The one-dimensional exponential model of [Be–H]³⁺

Two electrons on a continuous line repel by w(r) = exp(−r/2), in atomic units. Fixed nuclei of charges 4 and 1 at x = −1.25 and 1.25 attract each with v(x) = −4 exp(−|x + 1.25|/2) − exp(−|x − 1.25|/2). E is the lowest singlet, and E′ the second singlet. Nuclear repulsion is not included.

Bounds, including those on v and orbital energies, are rounded outwards (lower ones down, upper ones up). Gaps come from the printed numbers.

Cutting the line at ±8 with Neumann conditions can only lower E, and v ≥ −0.147 outside. With one or two electrons out there, their repulsion dropped and the rest bounded as below, the energy is at least −3.170 − 0.147 = −3.317 or −2 × 0.147 = −0.294. So a lower bound for |x| < 8 holds on the whole line, up to −3.317.

At the nuclei, v(−1.25) = −4 − exp(−1.25) = −4.287 and v(1.25) = −4 exp(−1.25) − 1 = −2.146. Inside the cuts, orbitals 1 to 4 have energies of at least −3.170, −2.040, −1.446, −0.923. Dropping w gives E ≥ −2 × 3.170 = −6.340.

A preliminary trial state gives E ≤ −5.63. Bazley's inequality w ≥ P[P(w + c)⁻¹P]⁻¹P − c holds for any projection P and shift c > 0. If P keeps the orbital products with energy under the cutoff −5.63 + c, all others stay at or above −5.63, and a finite matrix gives the bound. For the orbitals (1,1) alone, ⟨w⟩ ≈ 0.724 would become 1/1.0116 − 0.3 ≈ 0.689 at c = 0.3. The cutoff −5.33 keeps one singlet and gives −5.652. The best trial state's main configurations in the first eight orbitals have these uncertified weights.
orbitals | energy | in that matrix's lowest state | in the best trial state
(1,1) | −2 × 3.170 = −6.340 | 1.0000 | 0.9918
(1,3) | −3.170 − 1.446 = −4.616 | left out | 0.0039
(2,2) | −2 × 2.040 = −4.080 | left out | 0.0017
(1,2) | −3.170 − 2.040 = −5.210 | left out | 0.0014
(1,4) | −3.170 − 0.923 = −4.093 | left out | 0.0004
all others | – | under 0.0005 | 0.0008

Rayleigh–Ritz with walls at ±8 gives upper bounds, and gaps are relative to w's effect, 0.710.
c | cutoff | Neumann states | lower | upper | gap | time
0.3 | −5.33 | 1 | −5.652 | −5.616 | 5.1% | 30 ms
1.5 | −4.13 | 3 | −5.6330 | −5.6229 | 1.4% | 40 ms
3 | −2.63 | 14 | −5.6309 | −5.6291 | 0.25% | 50 ms
5 | −0.63 | 42 | −5.63041 | −5.62982 | 0.083% | 50 ms
10 | 4.37 | 155 | −5.63024 | −5.63012 | 0.017% | 90 ms
30 | 24.37 | 579 | −5.630193 | −5.630181 | 0.0017% | 0.78 s
So −5.630193 ≤ E ≤ −5.630181. Removing one electron leaves [Be–H]⁴⁺ in [−3.16991, −3.16990], costing 2.460271 to 2.460293.

The same method encloses the other state.
state | bound without w (inside the cuts) | main orbitals and weight | lower | upper | minus E
second singlet | −5.210 | (1,2), 93% | −4.6458231 | −4.6458174 | [0.9843579, 0.9843756]

Moving the two nuclei gives:
distance | nuclear repulsion | that plus E | E′ − E
1.5 | 4w(1.5) = 1.8895 | [−4.14310, −4.14307] | [1.09956, 1.09960]
2 | 4w(2) = 1.4715 | [−4.33948, −4.33946] | [1.02010, 1.02014]
2.5 | 4w(2.5) = 1.1460192 | [−4.484174, −4.484161] | [0.9843579, 0.9843756]
3 | 4w(3) = 0.8925 | [−4.59607, −4.59604] | [0.98498, 0.98503]
4 | 4w(4) = 0.5413 | [−4.75346, −4.75343] | [1.03916, 1.03921]
The total falls at each step outwards.